A wire network of eight cells at flux 1/10 per square

1 2 · ·
3 4 5 ·
6 7 8 8

Equal digits mark the unit squares of one cell, and thin wires follow the cells' outlines. With f = 1/10 flux quanta per square, bound the lowest eigenvalue λ of (−i d/ds − a)², where a is the vector potential along a wire and junctions are Kirchhoff. In a superconductor, λ sets the Little–Parks shift of Tc.

Bounds are rounded outwards (lower ones down, upper ones up). Percentages come from the printed bounds.

From the picture's lower left corner, the junctions are at A(1, 3), B(0, 2), C(1, 2), D(2, 2), E(0, 1), F(1, 1), G(2, 1), H(3, 1), I(1, 0), J(2, 0). A ring of length P whose flux is δ from an integer costs at least (2πδ/P)². Share out each wire's kinetic energy among rings:

cells enclosed | wires | P | flux | level | share | share×level ≥
2, 4, 7, 8 | AC AD CF DG FI GH HJ IJ | 12 | 1/2 | π²/144 | 1/2 | 0.0342
3, 4, 5, 8 | BC BE CD DH EF FG GJ HJ | 12 | 1/2 | π²/144 | 1/2 | 0.0342
1, 2, 4, 6, 7 | AB AD BC CF DG EF EI GJ IJ | 12 | 1/2 | π²/144 | 1/2 | 0.0342
1, 3, 4, 5, 6 | AB AC BE CD DH EI FG FI GH | 12 | 1/2 | π²/144 | 1/2 | 0.0342

No wire's shares may exceed 1 in all, and each wire collects share×level from every ring through it. The phase θ is for later.

wire | cells beside it | ℓ | θ = 2πf∫x dy | share used | cost per probability
AB | 1 | 2 | 0 | 1 | 0.0342 + 0.0342 = 0.0684
AC | 1, 2 | 1 | −π/5 | 1 | 0.0342 + 0.0342 = 0.0684
AD | 2 | 2 | −2π/5 | 1 | 0.0342 + 0.0342 = 0.0684
BC | 1, 3 | 1 | 0 | 1 | 0.0342 + 0.0342 = 0.0684
BE | 3 | 1 | 0 | 1 | 0.0342 + 0.0342 = 0.0684
CD | 2, 4 | 1 | 0 | 1 | 0.0342 + 0.0342 = 0.0684
CF | 3, 4 | 1 | −π/5 | 1 | 0.0342 + 0.0342 = 0.0684
DG | 4, 5 | 1 | −2π/5 | 1 | 0.0342 + 0.0342 = 0.0684
DH | 5 | 2 | −3π/5 | 1 | 0.0342 + 0.0342 = 0.0684
EF | 3, 6 | 1 | 0 | 1 | 0.0342 + 0.0342 = 0.0684
EI | 6 | 2 | 0 | 1 | 0.0342 + 0.0342 = 0.0684
FG | 4, 7 | 1 | 0 | 1 | 0.0342 + 0.0342 = 0.0684
FI | 6, 7 | 1 | −π/5 | 1 | 0.0342 + 0.0342 = 0.0684
GH | 5, 8 | 1 | 0 | 1 | 0.0342 + 0.0342 = 0.0684
GJ | 7, 8 | 1 | −2π/5 | 1 | 0.0342 + 0.0342 = 0.0684
HJ | 8 | 4 | −4π/5 | 1 | 0.0342 + 0.0342 = 0.0684
IJ | 7 | 1 | 0 | 1 | 0.0342 + 0.0342 = 0.0684

The cheapest wire bounds the whole, so λ ≥ 0.0684, set by every wire. From above, London's trial state has constant modulus. If its phase winds (0, 0, 0, 0, 0, 0, 0, 0) times around the cells, its loop currents 2πj obey Kirchhoff's equations, with lengths as resistances and winding − flux as the source:

4j₁ − j₂ − j₃ = −1/10
−j₁ + 4j₂ − j₄ = −1/10
−j₁ + 4j₃ − j₄ − j₆ = −1/10
−j₂ − j₃ + 4j₄ − j₅ − j₇ = −1/10
−j₄ + 4j₅ − j₈ = −1/10
−j₃ + 4j₆ − j₇ = −1/10
−j₄ − j₆ + 4j₇ − j₈ = −1/10
−j₅ − j₇ + 6j₈ = −1/5

Thus j ≈ (−0.0614, −0.0647, −0.0810, −0.0973, −0.0636, −0.0652, −0.0800, −0.0573), and Σj×(right side) ≈ 0.06278. Times 4π², over the total length 24, this gives λ ≤ 0.1033. The windings (0, 0, 0, 0, 0, 0, 0, 1) give the next-lowest value, 0.2207.

Solving on each wire gives an exact count. The levels below k² number Σ⌊kℓ/π⌋ plus the negative pivots of the Hermitian matrix with diagonal Σ cot kℓ and off-diagonals −Σexp(iθ)/sin kℓ.

Here every kℓ is below π, so only the pivots count.

k | pivots, A to J | count
0.317 | 5.77, 6.96, 8.10, 6.14, 5.36, 7.52, 8.39, 2.19, 3.41, 0.0029 | 0
0.3171 | 5.77, 6.96, 8.10, 6.14, 5.36, 7.52, 8.39, 2.19, 3.41, −0.0023 | 1

The count gives 0.100489 ≤ λ ≤ 0.100553. The rings reach 68% of that upper bound, and London's exceeds it by 2.7%.

The three methods at this and other fields:

flux f | rings' bound, best shares | λ | London's bound | windings
1/12 | 0.0475 | 0.0704 to 0.0705 | 0.0718 | (0, 0, 0, 0, 0, 0, 0, 0)
1/10 | 0.0685 | 0.100489 to 0.100553 | 0.104 | (0, 0, 0, 0, 0, 0, 0, 0)
1/6 | 0.129 | 0.225 to 0.226 | 0.279 | (0, 0, 0, 0, 0, 0, 0, 1)
1/4 | 0.148 | 0.268 to 0.269 | 0.385 | (0, 0, 0, 1, 0, 0, 0, 1)
1/3 | 0.0978 | 0.247 to 0.248 | 0.463 | (0, 0, 0, 1, 0, 0, 0, 1)
5/12 | 0.0660 | 0.231 to 0.232 | 0.475 | (1, 0, 0, 1, 0, 1, 0, 1)
1/2 | 0.154 | 0.229 to 0.230 | 0.493 | (0, 1, 1, 0, 1, 0, 1, 1)